Binary alloy on the hcp lattice, with V₁, V₁′, V₄ and W

The infinite hcp lattice consists of the integer points (x, y, z) with x − y ≡ 0 mod 3 for even z and x − y ≡ 1 mod 3 for odd z, with metric R² = x² + xy + y² + 2z². Each site has an occupation n = 0 or 1, and H = Σ V nᵢnⱼ + Σ W nᵢnⱼnₖ, counting each pair once, with couplings labelled by symmetry class. A solute atom has n = 1, and a host atom n = 0. W acts on every image of the equilateral triangle (0,0,0), (1,1,0), (1,0,1) (6 per site).

class | R² | example | pairs per site
1 | 3 | (0,0,0) to (1,1,0), Δz = 0 | 3
1′ | 3 | (0,0,0) to (1,0,1), Δz = ±1 | 3
4 | 9 | (0,0,0) to (2,1,1), Δz = ±1 | 6

Bound the least energy per site E₀ at each concentration θ from 0 to 1, for (V₁, V₁′, V₄, W) = (6, 1, 1, 1), (10, 4, 2, 1), (6, 6, 1, −1), (5, 4, −2, 1) and (10, 9, 2, 3).

With spatial averages θ = ⟨n⟩, P = ⟨nᵢnⱼ⟩ and T = ⟨nᵢnⱼnₖ⟩, the energy per site is E = 3V₁P₁ + 3V₁′P₁′ + 6V₄P₄ + 6WT. An inequality that holds in every state of a small cluster can be averaged over all the cluster's symmetry images. That makes it a linear constraint on these moments in any configuration, periodic or not. Below, a, b, c, … are the values on a cluster's sites, in order, and brackets give the classes of their pairs. Coexisting domains of two structures attain the chord between their points (θ, E). Kanamori's method proves a chord to be E₀ by writing E minus the chord as a sum of nonnegative terms.

For (6, 1, 1, 1), E = 18P₁ + 3P₁′ + 6P₄ + 6T. A search of periodic cells suggests these structures, with moments (θ, P₁, P₁′, P₄, T):
I: the pure host; (0, 0, 0, 0, 0); E = 0
II: solute atoms only at (0,0,0), (0,2,1), with periods (0,0,2), (2,2,0), (−2,4,0) (8-site cell, D0₁₉ order); (1/4, 0, 0, 0, 0); E = 0
III: solute atoms only where x + y ≡ 0 mod 3 (6-site cell, space group Cmcm); (1/3, 0, 1/9, 1/9, 0); E = 1
IV: solute atoms only where x + y ≡ 0 mod 2 (4-site cell, B19 order); (1/2, 1/6, 1/6, 1/6, 0); E = 9/2
V: host atoms only where x ≡ 0 mod 3 (6-site cell, space group Cmcm); (2/3, 1/3, 4/9, 4/9, 2/9); E = 34/3
VI: host atoms only at (0,0,0), (0,2,1), with periods (0,0,2), (2,2,0), (−2,4,0) (8-site cell, D0₁₉ order); (3/4, 1/2, 1/2, 1/2, 1/4); E = 15
VII: the pure solute; (1, 1, 1, 1, 1); E = 33

Chord I–II is exact, as E = 18P₁ + 3P₁′ + 6P₄ + 6T ≥ 0.
On the tetrahedron a (0,0,0), b (1,1,0), c (−1,2,0), d (0,−1,1) [ab, ac, bc in class 1; ad in 1′; bd, cd in 4], the integer N = a+b+c+d has ⟨N⟩ = 4θ and ⟨N²⟩ = 4θ + 6P₁ + 2P₁′ + 4P₄, so (N−1)(N−2) ≥ 0 gives L₁ = 1 − 4θ + 3P₁ + P₁′ + 2P₄ ≥ 0.
Chord II–III is exact, as E − (12θ − 3) = 3L₁ + 9P₁ + 6T ≥ 0.
On the equilateral triangle a (0,0,0), b (1,1,0), c (−1,2,0) [all pairs in class 1], (a+b+c−1)(a+b+c−2) ≥ 0 gives L₂ = 1 − 3θ + 3P₁ ≥ 0.
Chord III–IV is exact, as E − (21θ − 6) = 3L₁ + 3L₂ + 6T ≥ 0.
On (0,0,0), (1,1,0), (1,0,1) [ab in 1; ac, bc in 1′; abc in T], L₃ = ⟨(1−a)(1−b)(1−c)⟩ = 1 − 3θ + P₁ + 2P₁′ − T ≥ 0.
On the sites of L₁, N = a+b+c+d has ⟨N⟩ = 4θ and ⟨N²⟩ = 4θ + 6P₁ + 2P₁′ + 4P₄, so (N−2)(N−3) ≥ 0 gives L₄ = 3 − 8θ + 3P₁ + P₁′ + 2P₄ ≥ 0.
On the regular tetrahedron a (2,−1,0), b (0,0,0), c (1,1,0), d (1,0,1) [ad, bd, cd in class 1′; abd, acd, bcd in T], L₅ = ⟨abcd + d(1−a)(1−b)(1−c)⟩ = θ − 3P₁′ + 3T ≥ 0.
Chord IV–V is exact, as E − (41θ − 16) = L₂ + 6L₃ + 3L₄ + 4L₅ ≥ 0.
On (0,0,0), (1,1,0) [in class 1], L₆ = ⟨(1−a)(1−b)⟩ = 1 − 2θ + P₁ ≥ 0.
Chord V–VI is exact, as E − (44θ − 18) = 6L₃ + 3L₄ + 4L₅ + 3L₆ ≥ 0.
On (0,0,0), (2,1,1) [in class 4], L₇ = ⟨(1−a)(1−b)⟩ = 1 − 2θ + P₄ ≥ 0.
On the sites of L₃, ⟨a(1−b)(1−c) + b(1−a)(1−c)⟩ = 2θ − 2P₁ − 2P₁′ + 2T, so L₈ = θ − P₁ − P₁′ + T ≥ 0.
Chord VI–VII is exact, as E − (72θ − 39) = 9L₃ + 24L₆ + 6L₇ + 15L₈ ≥ 0.

The formation energies E − 33θ are −33/4 (II), −10 (III), −12 (IV), −32/3 (V) and −39/4 (VI). A linear program at fixed θ also bounds E₀, starting from the range that the one-site moment leaves each term alone (Fréchet's inequalities). The table gives its bound at the θ of II, III, IV, V and VI as larger clusters are admitted, and the worst gap there, relative to the 3 by which IV beats a random arrangement with the same θ, which has E = 15/2.

θ | 1/4 | 1/3 | 1/2 | 2/3 | 3/4 | gap
each term alone (Fréchet) | 0 | 0 | 0 | 9 | 15 | 150%
plus L on ≤ 3 sites | 0 | 0 | 7/2 | 9 | 15 | 78%
plus L on ≤ 4 sites | 0 | 1 | 9/2 | 34/3 | 15 | 0

For (10, 4, 2, 1), E = 30P₁ + 12P₁′ + 12P₄ + 6T. The candidates are:
I: θ = 0, E = 0
II: θ = 1/4, E = 0
III: θ = 1/3, E = 8/3
IV: θ = 1/2, E = 9
VI: θ = 3/4, E = 57/2
VII: θ = 1, E = 60

Chord I–II is exact, as E = 30P₁ + 12P₁′ + 12P₄ + 6T ≥ 0.
On the regular tetrahedron a (2,−1,0), b (0,0,0), c (1,1,0), d (1,0,1) [ab, ac, bc in 1; ad, bd, cd in 1′], N = a+b+c+d has ⟨N⟩ = 4θ and ⟨N²⟩ = 4θ + 6P₁ + 6P₁′, so (N−1)(N−2) ≥ 0 gives L₉ = 1 − 4θ + 3P₁ + 3P₁′ ≥ 0.
Chord II–III is exact, as E − (32θ − 8) = 6L₁ + 2L₉ + 6P₁ + 6T ≥ 0.
Chord III–IV is exact, as E − (38θ − 10) = 6L₁ + 2L₂ + 2L₉ + 6T ≥ 0.
Chord IV–VI is exact, as E − (78θ − 30) = 12L₃ + 6L₄ + 6L₅ ≥ 0.
Chord VI–VII is exact, as E − (126θ − 66) = 18L₃ + 36L₆ + 12L₇ + 24L₈ ≥ 0.
The formation energies E − 60θ are −15 (II), −52/3 (III), −21 (IV) and −33/2 (VI).

For (6, 6, 1, −1), E = 18P₁ + 18P₁′ + 6P₄ − 6T. The candidates are:
I: θ = 0, E = 0
II: θ = 1/4, E = 0
IV: θ = 1/2, E = 7
VI: θ = 3/4, E = 39/2
VII: θ = 1, E = 36

On (0,0,0), (1,1,0), (1,0,1) [ac, bc in class 1′; abc in T], ⟨ac(1−b) + bc(1−a)⟩ = 2P₁′ − 2T, so L₁₀ = P₁′ − T ≥ 0.
Chord I–II is exact, as E = 6L₁₀ + 18P₁ + 12P₁′ + 6P₄ ≥ 0.
On the rhombus a (0,0,0), b (1,1,0), c (0,−1,1), d (1,0,1) [ab, cd in 1; ac, ad, bd in 1′; bc in 4; abd, acd in T], L₁₁ = ⟨abc + bcd(1−a) + (1−a)(1−b)(1−c)(1−d)⟩ = 1 − 4θ + 2P₁ + 3P₁′ + P₄ − 2T ≥ 0.
Chord II–IV is exact, as E − (28θ − 7) = (3/2)L₁ + (5/2)L₉ + 3L₁₁ ≥ 0.
Chord IV–VI is exact, as E − (50θ − 18) = 9L₃ + 3L₄ + L₅ ≥ 0.
Chord VI–VII is exact, as E − (66θ − 30) = 12L₃ + 12L₆ + 6L₇ + 6L₈ ≥ 0.
The formation energies E − 36θ are −9 (II), −11 (IV) and −15/2 (VI).

For (5, 4, −2, 1), E = 15P₁ + 12P₁′ − 12P₄ + 6T. The candidates are:
I: θ = 0, E = 0
VIII: solute atoms only where 4x − y ≡ 0, 7 mod 18 (12-site cell, space group P2₁/m); (1/6, 0, 0, 1/12, 0); E = −1
IX: solute atoms only where x − y ≡ 0, 4 mod 9 (6-site cell, space group Cmcm); (1/3, 1/9, 0, 2/9, 0); E = −1
X: solute atoms only where y + 2z ≡ 0, 1 mod 4 (8-site cell, space group Pnma); (1/2, 1/6, 1/6, 1/3, 0); E = 1/2
XI: host atoms only where x − y ≡ 0, 4 mod 9 (6-site cell, space group Cmcm); (2/3, 4/9, 1/3, 5/9, 1/9); E = 14/3
XII: host atoms only where y + 2z ≡ 0 mod 4 (8-site cell, space group Pmmn); (3/4, 1/2, 1/2, 7/12, 1/4); E = 8
XIII: host atoms only where 4x − y ≡ 0, 7 mod 18 (12-site cell, space group P2₁/m); (5/6, 2/3, 2/3, 3/4, 1/2); E = 12
VII: θ = 1, E = 21

On (0,0,0), (−1,2,0), (2,1,1) [ab in 1; ac, bc in 4], (a+b−c)(a+b−c−1) ≥ 0 gives L₁₂ = θ + P₁ − 2P₄ ≥ 0.
Chord I–VIII is exact, as E + 6θ = 6L₁₂ + 9P₁ + 12P₁′ + 6T ≥ 0.
On a (0,0,0), b (1,1,0), c (−1,2,0), d (0,3,0), e (1,0,1), f (−1,1,1), g (2,1,1), k (0,2,1), add these lines, whose means follow the arrows:
  6(d + g) − 2(a + b + c + e + f + k) → 0
  8(ac + ef) + 3(cd + eg) + 2(ab + bc + ek + fk) → 30P₁
  8af + 5(ae + cf) + 2(be + bk + ck) → 24P₁′
  −6(ag + cg + de + df) → −24P₄
  2(ak + bf + ce) − 6dg → 0, in a further class 2, with R² = 6
  −2(abe + bck + bek + cfk) − 8(acf + aef) → −24T
Over 2⁸ states the least sum is −2, so L₁₃ = 1 + 15P₁ + 12P₁′ − 12P₄ − 12T ≥ 0.
Chord VIII–IX is exact, as E + 1 = L₁₃ + 18T ≥ 0.
On the sites of L₁₃, add:
  2d + g − 2c − 3e − 4(a + b + f + k) → −18θ
  3(cd + eg) + 2(ab + ac + ef + fk) + ek − gk − 2bd → 12P₁
  4be + 3ck + 2(ae + af + bg + bk + cf) + dk → 18P₁′
  −3(cg + de) → −6P₄
  2(ak + bf) − ce − 3dg → 0, in class 2
Over 2⁸ states the least sum is −6, so L₁₄ = 1 − 3θ + 2P₁ + 3P₁′ − P₄ ≥ 0.
Chord IX–X is exact, as E − (9θ − 4) = 2L₉ + 5L₁₂ + 2L₁₄ + 6T ≥ 0.
On the sites of L₁₃, add:
  2(d + g) − 8(c + e) − 12(a + b + f + k) → −60θ
  6(cd + eg) + 4(ab + ac + ef + fk) − 2(bd + gk) → 24P₁
  6(be + ck) + 4(ae + af + bg + bk + cf + dk) → 36P₁′
  −6(cg + de) → −12P₄
  4(ak + bf) − 2ce − 6dg → 0, in class 2
  bck + bek − (bdk + bgk) → 0
Over 2⁸ states the least sum is −24, so L₁₅ = 2 − 5θ + 2P₁ + 3P₁′ − P₄ ≥ 0.
Chord X–XI is exact, as E − (25θ − 12) = 2L₅ + 3L₁₂ + 6L₁₅ ≥ 0.
On the sites of L₁₃, add:
  5(d + g) − (b + c + e + k) → 6θ
  ab + cd + eg → 3P₁
  −(be + bg + bk + ck) − 2(ae + cf) − 4af → −12P₁′
  −3(ag + cg + de + df) → −12P₄
  ak + bf + ce − 3dg → 0, in class 2
  4(acf + aef) + bck + beg + bek + cfk → 12T
Over 2⁸ states the least sum is −4, so L₁₆ = 4 + 6θ + 3P₁ − 12P₁′ − 12P₄ + 12T ≥ 0.
Chord XI–XII is exact, as E − (40θ − 22) = 18L₃ + 2L₅ + 6L₈ + L₁₆ ≥ 0.
Chord XII–XIII is exact, as E − (48θ − 28) = 18L₃ + 6L₆ + 12L₈ + L₁₆ ≥ 0.
Chord XIII–VII is exact, as E − (54θ − 33) = 18L₃ + 15L₆ + 24L₈ + 6L₁₂ ≥ 0.
The formation energies E − 21θ are −9/2 (VIII), −8 (IX), −10 (X), −28/3 (XI), −31/4 (XII) and −11/2 (XIII). At θ = 1/2 the linear program's bound, with Fréchet's inequalities always kept, drops from 1/2 to −1/4 without L₁₂. No other single L matters there.

For (10, 9, 2, 3), E = 30P₁ + 27P₁′ + 12P₄ + 18T. The candidates are:
I: θ = 0, E = 0
II: θ = 1/4, E = 0
IV: θ = 1/2, E = 23/2
XIV: host atoms only where 2x − 5y ≡ 0, 3, 11, 14, 15, 23 mod 24 (16-site cell, space group Cmcm); (5/8, 5/12, 1/4, 5/12, 1/24); E = 25
VI: θ = 3/4, E = 39
VII: θ = 1, E = 87

Chord I–II is exact, as E = 30P₁ + 27P₁′ + 12P₄ + 18T ≥ 0.
Chord II–IV is exact, as E − (46θ − 23/2) = (15/4)L₁ + (13/4)L₉ + (9/2)L₁₁ + 27T ≥ 0.
On the rhombus a (0,0,0), b (1,1,0), c (0,−1,1), d (1,0,1) [ab, cd in 1; ac, ad, bd in 1′; bc in 4], N = a+b+c+d has ⟨N⟩ = 4θ and ⟨N²⟩ = 4θ + 4P₁ + 6P₁′ + 2P₄, so (N−2)(N−3) ≥ 0 gives L₁₇ = 3 − 8θ + 2P₁ + 3P₁′ + P₄ ≥ 0.
On a (1,0,−1), b (−1,1,−1), c (2,1,−1), d (0,2,−1), e (2,−1,0), f (0,0,0), g (3,0,0), k (1,1,0), l (−1,2,0), m (2,2,0), o (0,3,0), p (1,0,1), r (−1,1,1), s (2,1,1), t (0,2,1), add:
  4(b + r) − 4(a + d + g + m + p + t) − 6(c + e + o + s) − 12k → −52θ
  2(ac + ad + cd + ek + gk + km + ko + ps + pt + st) − 2(ab + bd + eg + mo + pr + rt) → 8P₁
  2(ck + ks) + cg + cm + gs + ms − 2(af + dl + fp + lt) → 0, in class 1′
  am + ao + de + dg + et + gt + mp + op → 8P₄
  ce + co + es + os − 2(bk + kr) → 0, in class 2
  2(em + go) − 2(bc + rs) → 0, in a further class 4′, with R² = 9
  2(abf + ack + adk + aef + aek + afk + bdl + cdk + dkl + dko + dlo + efp + ekp + fkp + fpr + klt + kot + kps + kpt + kst + lot + lrt) → 44T
Over 2¹⁵ states the least sum is −24, so L₁₈ = 6 − 13θ + 2P₁ + 2P₄ + 11T ≥ 0.
On a cluster of 15 sites, optimized weights (not listed), checked on all 2¹⁵ states, give L₁₉ = 16 − 37θ + 7P₁ + P₁′ + 7P₄ + 27T ≥ 0.
Chord IV–XIV is not proved: E − (108θ − 1488/35) = (258/35)L₃ + (33/5)L₅ + (372/35)L₁₇ + (3/35)L₁₈ + (6/35)L₁₉ ≥ 0 falls 1/70 short, at moments (3/5, 13/35, 8/35, 13/35, 1/35) for which no structure was found.
Chord XIV–VI is exact, as E − (112θ − 45) = 9L₃ + 8L₅ + 3L₈ + 12L₁₇ ≥ 0.
Chord VI–VII is exact, as E − (192θ − 105) = 45L₃ + 48L₆ + 12L₇ + 63L₈ ≥ 0.
The formation energies E − 87θ are −87/4 (II), −32 (IV), −235/8 (XIV) and −105/4 (VI).

The searches whose results were kept took 3 s.